A wire network of six cells at flux 1/6 per square

1 2 2 3 ·
· 2 2 2 ·
· 4 4 2 2
5 6 6 2 ·

Equal digits mark the unit squares of one cell, and thin wires follow the cells' outlines. With f = 1/6 flux quanta per square, bound the lowest eigenvalue λ of (−i d/ds − a)², where a is the vector potential along a wire and junctions are Kirchhoff. In a superconductor, λ sets the Little–Parks shift of Tc.

Bounds are rounded outwards (lower ones down, upper ones up). Percentages come from the printed bounds.

From the picture's lower left corner, the junctions are at A(1, 4), B(3, 4), C(1, 3), D(4, 3), E(1, 2), F(1, 1), G(3, 1), H(1, 0), I(3, 0). A ring of length P whose flux is δ from an integer costs at least (2πδ/P)². Share out each wire's kinetic energy among rings:

cells enclosed | wires | P | flux | level | share | share×level ≥
1 | AC AC′ | 4 | 1/6 | π²/144 | 1/3 | 0.0228
3 | BD BD′ | 4 | 1/6 | π²/144 | 1/3 | 0.0228
4 | EF EG FG | 6 | 1/3 | π²/81 | 1/6 | 0.0203
5 | FH FH′ | 4 | 1/6 | π²/144 | 1/3 | 0.0228
1, 2 | AB AC′ BD′ CE DI EG GI | 18 | 3/2 | π²/324 | 1/3 | 0.0101
2, 3 | AB AC BD CE DI EG GI | 16 | 3/2 | π²/256 | 1/3 | 0.0128
4, 6 | EF EG FH GI HI | 8 | 2/3 | π²/144 | 1/6 | 0.0114
5, 6 | FG FH′ GI HI | 8 | 1/2 | π²/64 | 1/6 | 0.0257
1, 2, 3, 4, 5, 6 | AB AC′ BD CE DI EF FH′ HI | 20 | 5/2 | π²/400 | 1/3 | 0.0082

No wire's shares may exceed 1 in all, and each wire collects share×level from every ring through it. The phase θ is for later.

wire | cells beside it | ℓ | θ = 2πf∫x dy | share used | cost per probability
AB | 2 | 2 | 0 | 1 | 0.0101 + 0.0128 + 0.0082 = 0.0311
AC | 1, 2 | 1 | −π/3 | 2/3 | 0.0228 + 0.0128 = 0.0356
AC′ | 1 | 3 | 0 | 1 | 0.0228 + 0.0101 + 0.0082 = 0.0411
BD | 3 | 2 | −4π/3 | 1 | 0.0228 + 0.0128 + 0.0082 = 0.0438
BD′ | 2, 3 | 2 | −π | 2/3 | 0.0228 + 0.0101 = 0.0329
CE | 2 | 1 | −π/3 | 1 | 0.0101 + 0.0128 + 0.0082 = 0.0311
DI | 2 | 6 | −13π/3 | 1 | 0.0101 + 0.0128 + 0.0082 = 0.0311
EF | 4 | 1 | −π/3 | 2/3 | 0.0203 + 0.0114 + 0.0082 = 0.0399
EG | 2, 4 | 3 | −π | 1 | 0.0203 + 0.0101 + 0.0128 + 0.0114 = 0.0546
FG | 4, 6 | 2 | 0 | 1/3 | 0.0203 + 0.0257 = 0.0460
FH | 5, 6 | 1 | −π/3 | 1/2 | 0.0228 + 0.0114 = 0.0342
FH′ | 5 | 3 | 0 | 5/6 | 0.0228 + 0.0257 + 0.0082 = 0.0567
GI | 2, 6 | 1 | −π | 1 | 0.0101 + 0.0128 + 0.0114 + 0.0257 = 0.0600
HI | 6 | 2 | 0 | 2/3 | 0.0114 + 0.0257 + 0.0082 = 0.0453

The cheapest wire bounds the whole, so λ ≥ 0.0311, set by AB, CE and DI. From above, London's trial state has constant modulus. If its phase winds (0, 2, 0, 0, 0, 0) times around the cells, its loop currents 2πj obey Kirchhoff's equations, with lengths as resistances and winding − flux as the source:

4j₁ − j₂ = −1/6
−j₁ + 16j₂ − 2j₃ − 3j₄ − j₆ = 2 − 4/3
−2j₂ + 4j₃ = −1/6
−3j₂ + 6j₄ − 2j₆ = −1/3
4j₅ − j₆ = −1/6
−j₂ − 2j₄ − j₅ + 6j₆ = −1/3

Thus j ≈ (−0.03798, 0.01474, −0.03430, −0.07813, −0.06412, −0.08983), and Σj×(right side) ≈ 0.08855. Times 4π², over the total length 30, this gives λ ≤ 0.1166. The windings (0, 1, 0, 1, 0, 0) give the next-lowest value, 0.1346.

Solving on each wire gives an exact count. The levels below k² number Σ⌊kℓ/π⌋ plus the negative pivots of the Hermitian matrix with diagonal Σ cot kℓ and off-diagonals −Σexp(iθ)/sin kℓ.

Here every kℓ is below π, so only the pivots count.

k | pivots, A to I | count
0.256 | 6.64, 4.71, 4.69, 0.675, 4.04, 6.59, 5.63, 2.78, 0.00018 | 0
0.2561 | 6.63, 4.71, 4.69, 0.673, 4.03, 6.59, 5.62, 2.78, −0.016 | 1

The count gives 0.065536 ≤ λ ≤ 0.065588. The rings reach 47% of that upper bound, and London's exceeds it by 78%.

The three methods at this and other fields:

flux f | rings' bound, best shares | λ | London's bound | windings
1/16 | 0.0134 | 0.0254 to 0.0255 | 0.0267 | (0, 1, 0, 0, 0, 0)
1/8 | 0.0320 | 0.0512 to 0.0513 | 0.0774 | (0, 1, 0, 0, 0, 0)
1/6 | 0.0327 | 0.065536 to 0.065588 | 0.117 | (0, 2, 0, 0, 0, 0)
3/16 | 0.0319 | 0.0752 to 0.0753 | 0.132 | (0, 2, 0, 0, 0, 1)
1/4 | 0.0366 | 0.0913 to 0.0914 | 0.148 | (0, 2, 0, 0, 0, 1)
3/8 | 0.0329 | 0.105 to 0.106 | 0.168 | (0, 3, 0, 1, 0, 1)
1/2 | 0.0380 | 0.0917 to 0.0918 | 0.252 | (0, 4, 1, 1, 0, 1)